A ground-state mean from energy bounds: a cluster–Ising model on an open chain of three sites

Each site has a spin ½ with Pauli matrices X, Y, Z, and a string is a product of these. Enclose ⟨O⟩ in any ground state, for
  (a) H = −X₁Z₂ − 2Z₁X₂Z₃ − Z₂X₃ + 4X₁X₂ + 4X₂X₃
    O = X₁Z₂
  (b) H = −4X₁Z₂ − Z₁X₂Z₃ − 4Z₂X₃ + Z₁Z₂ + Z₂Z₃
    O = −Z₁Z₂ − Z₂Z₃
  (c) H = −X₁Z₂ − 2Z₁X₂Z₃ − Z₂X₃ + 2X₁X₂ + 2X₂X₃
    O = Z₁X₂Z₃

Bounds are rounded outwards (lower ones down, upper ones up). Percentages come from the rounded numbers as printed.

(a) For an upper bound, take the state (unnormalized, with Z = 1 on ↑):
  4|↑↑↑⟩ + |↑↑↓⟩ + |↑↓↑⟩ − 4|↑↓↓⟩ + |↓↑↑⟩ + 4|↓↑↓⟩ − 4|↓↓↑⟩ + |↓↓↓⟩ on sites 1, 2 and 3, with ⟨X₁X₂⟩ = ⟨X₂X₃⟩ = −15/17, ⟨X₁Z₂⟩ = ⟨Z₂X₃⟩ = ⟨Z₁X₂Z₃⟩ = 8/17
This gives ⟨H⟩ = −8/17 − 2·(8/17) − 8/17 + 4·(−15/17) + 4·(−15/17) = −152/17 ≤ −8.9411.

If K = H + λO has ⟨K⟩ ≥ L in every state, then in a ground state λ⟨O⟩ is at least L minus the trial energy.

For λ = 1/2, K = −(1/2)X₁Z₂ − 2Z₁X₂Z₃ − Z₂X₃ + 4X₁X₂ + 4X₂X₃. On any set of mutually anticommuting strings P, Σ⟨P⟩² ≤ 1, because the operator Σ⟨P⟩P has the mean Σ⟨P⟩² and squares to that same number. These inequalities can be added with weights. The weighted sets
  2 × {X₁Z₂, X₁X₂}
  4 × {Z₂X₃, X₁X₂}
  1 × {Z₁X₂Z₃, X₁X₂}
  7 × {Z₁X₂Z₃, X₂X₃}
add up to 2⟨X₁Z₂⟩² + 8⟨Z₁X₂Z₃⟩² + 4⟨Z₂X₃⟩² + 7⟨X₁X₂⟩² + 7⟨X₂X₃⟩² ≤ 14. By Cauchy–Schwarz, with each squared coupling divided by its coefficient in that sum,
  ⟨K⟩² ≤ 14·((1/4)/2 + 4/8 + 1/4 + 16/7 + 16/7) = 305/4,
so ⟨O⟩ ≥ (−√(305/4) + 8.9411)/(1/2) ≥ 0.417.

For λ = −1/2, K = −(3/2)X₁Z₂ − 2Z₁X₂Z₃ − Z₂X₃ + 4X₁X₂ + 4X₂X₃. The weighted sets
  5 × {X₁Z₂, X₁X₂}
  2 × {Z₂X₃, X₁X₂}
  1 × {Z₂X₃, X₂X₃}
  6 × {Z₁X₂Z₃, X₂X₃}
add up to 5⟨X₁Z₂⟩² + 6⟨Z₁X₂Z₃⟩² + 3⟨Z₂X₃⟩² + 7⟨X₁X₂⟩² + 7⟨X₂X₃⟩² ≤ 14. By Cauchy–Schwarz,
  ⟨K⟩² ≤ 14·((9/4)/5 + 4/6 + 1/3 + 16/7 + 16/7) = 843/10,
so ⟨O⟩ ≤ (√(843/10) − 8.9411)/(1/2) ≤ 0.481.

Hence 0.417 ≤ ⟨O⟩ ≤ 0.481, which is 3.2% of [−1, 1]. Numerically (uncertified) ⟨O⟩ ≈ 0.447.

(b) For an upper bound, take the state:
  4|↑↑↑⟩ + 5|↑↑↓⟩ + 6|↑↓↑⟩ − 5|↑↓↓⟩ + 5|↓↑↑⟩ + 6|↓↑↓⟩ − 5|↓↓↑⟩ + 4|↓↓↓⟩ on sites 1, 2 and 3, with ⟨X₁Z₂⟩ = ⟨Z₂X₃⟩ = 50/51, ⟨Z₁Z₂⟩ = ⟨Z₂Z₃⟩ = −10/51, ⟨Z₁X₂Z₃⟩ = 49/51
This gives ⟨H⟩ = −4·(50/51) − 49/51 − 4·(50/51) − 10/51 − 10/51 = −469/51 ≤ −9.1960.

For λ = 1/2, K = −4X₁Z₂ − Z₁X₂Z₃ − 4Z₂X₃ + (1/2)Z₁Z₂ + (1/2)Z₂Z₃. The weighted sets
  4 × {X₁Z₂, Z₁Z₂}
  4 × {Z₂X₃, Z₂Z₃}
  1 × {Z₁X₂Z₃, Z₂Z₃}
add up to 4⟨X₁Z₂⟩² + ⟨Z₁X₂Z₃⟩² + 4⟨Z₂X₃⟩² + 4⟨Z₁Z₂⟩² + 5⟨Z₂Z₃⟩² ≤ 9. By Cauchy–Schwarz,
  ⟨K⟩² ≤ 9·(16/4 + 1 + 16/4 + (1/4)/4 + (1/4)/5) = 6561/80,
so ⟨O⟩ ≥ (−√(6561/80) + 9.196)/(1/2) ≥ 0.279.

For λ = −1/2, K = −4X₁Z₂ − Z₁X₂Z₃ − 4Z₂X₃ + (3/2)Z₁Z₂ + (3/2)Z₂Z₃. The weighted sets
  4 × {X₁Z₂, Z₁Z₂}
  1 × {Z₁X₂Z₃, Z₁Z₂}
  4 × {Z₂X₃, Z₂Z₃}
add up to 4⟨X₁Z₂⟩² + ⟨Z₁X₂Z₃⟩² + 4⟨Z₂X₃⟩² + 5⟨Z₁Z₂⟩² + 4⟨Z₂Z₃⟩² ≤ 9. By Cauchy–Schwarz,
  ⟨K⟩² ≤ 9·(16/4 + 1 + 16/4 + (9/4)/5 + (9/4)/4) = 7209/80,
so ⟨O⟩ ≤ (√(7209/80) − 9.196)/(1/2) ≤ 0.594.

Hence 0.279 ≤ ⟨O⟩ ≤ 0.594, which is 7.9% of [−2, 2]. Numerically ⟨O⟩ ≈ 0.394.

(c) For an upper bound, take the state:
  5|↑↑↑⟩ + 2|↑↑↓⟩ + 2|↑↓↑⟩ − 5|↑↓↓⟩ + 2|↓↑↑⟩ + 5|↓↑↓⟩ − 5|↓↓↑⟩ + 2|↓↓↓⟩ on sites 1, 2 and 3, with ⟨X₁X₂⟩ = ⟨X₂X₃⟩ = −21/29, ⟨X₁Z₂⟩ = ⟨Z₂X₃⟩ = ⟨Z₁X₂Z₃⟩ = 20/29
This gives ⟨H⟩ = −20/29 − 2·(20/29) − 20/29 + 2·(−21/29) + 2·(−21/29) = −164/29 ≤ −5.6551.

For λ = 1/2, K = −X₁Z₂ − (3/2)Z₁X₂Z₃ − Z₂X₃ + 2X₁X₂ + 2X₂X₃. The weighted sets
  4 × {X₁Z₂, X₁X₂}
  3 × {Z₂X₃, X₁X₂}
  1 × {Z₂X₃, X₂X₃}
  6 × {Z₁X₂Z₃, X₂X₃}
add up to 4⟨X₁Z₂⟩² + 6⟨Z₁X₂Z₃⟩² + 4⟨Z₂X₃⟩² + 7⟨X₁X₂⟩² + 7⟨X₂X₃⟩² ≤ 14. By Cauchy–Schwarz,
  ⟨K⟩² ≤ 14·(1/4 + (9/4)/6 + 1/4 + 4/7 + 4/7) = 113/4,
so ⟨O⟩ ≥ (−√(113/4) + 5.6551)/(1/2) ≥ 0.680.

For λ = −1/2, K = −X₁Z₂ − (5/2)Z₁X₂Z₃ − Z₂X₃ + 2X₁X₂ + 2X₂X₃. The weighted sets
  3 × {X₁Z₂, X₁X₂}
  3 × {Z₂X₃, X₁X₂}
  1 × {Z₁X₂Z₃, X₁X₂}
  7 × {Z₁X₂Z₃, X₂X₃}
add up to 3⟨X₁Z₂⟩² + 8⟨Z₁X₂Z₃⟩² + 3⟨Z₂X₃⟩² + 7⟨X₁X₂⟩² + 7⟨X₂X₃⟩² ≤ 14. By Cauchy–Schwarz,
  ⟨K⟩² ≤ 14·(1/3 + (25/4)/8 + 1/3 + 4/7 + 4/7) = 1741/48,
so ⟨O⟩ ≤ (√(1741/48) − 5.6551)/(1/2) ≤ 0.735.

Hence 0.680 ≤ ⟨O⟩ ≤ 0.735, which is 2.8% of [−1, 1]. Numerically ⟨O⟩ ≈ 0.707.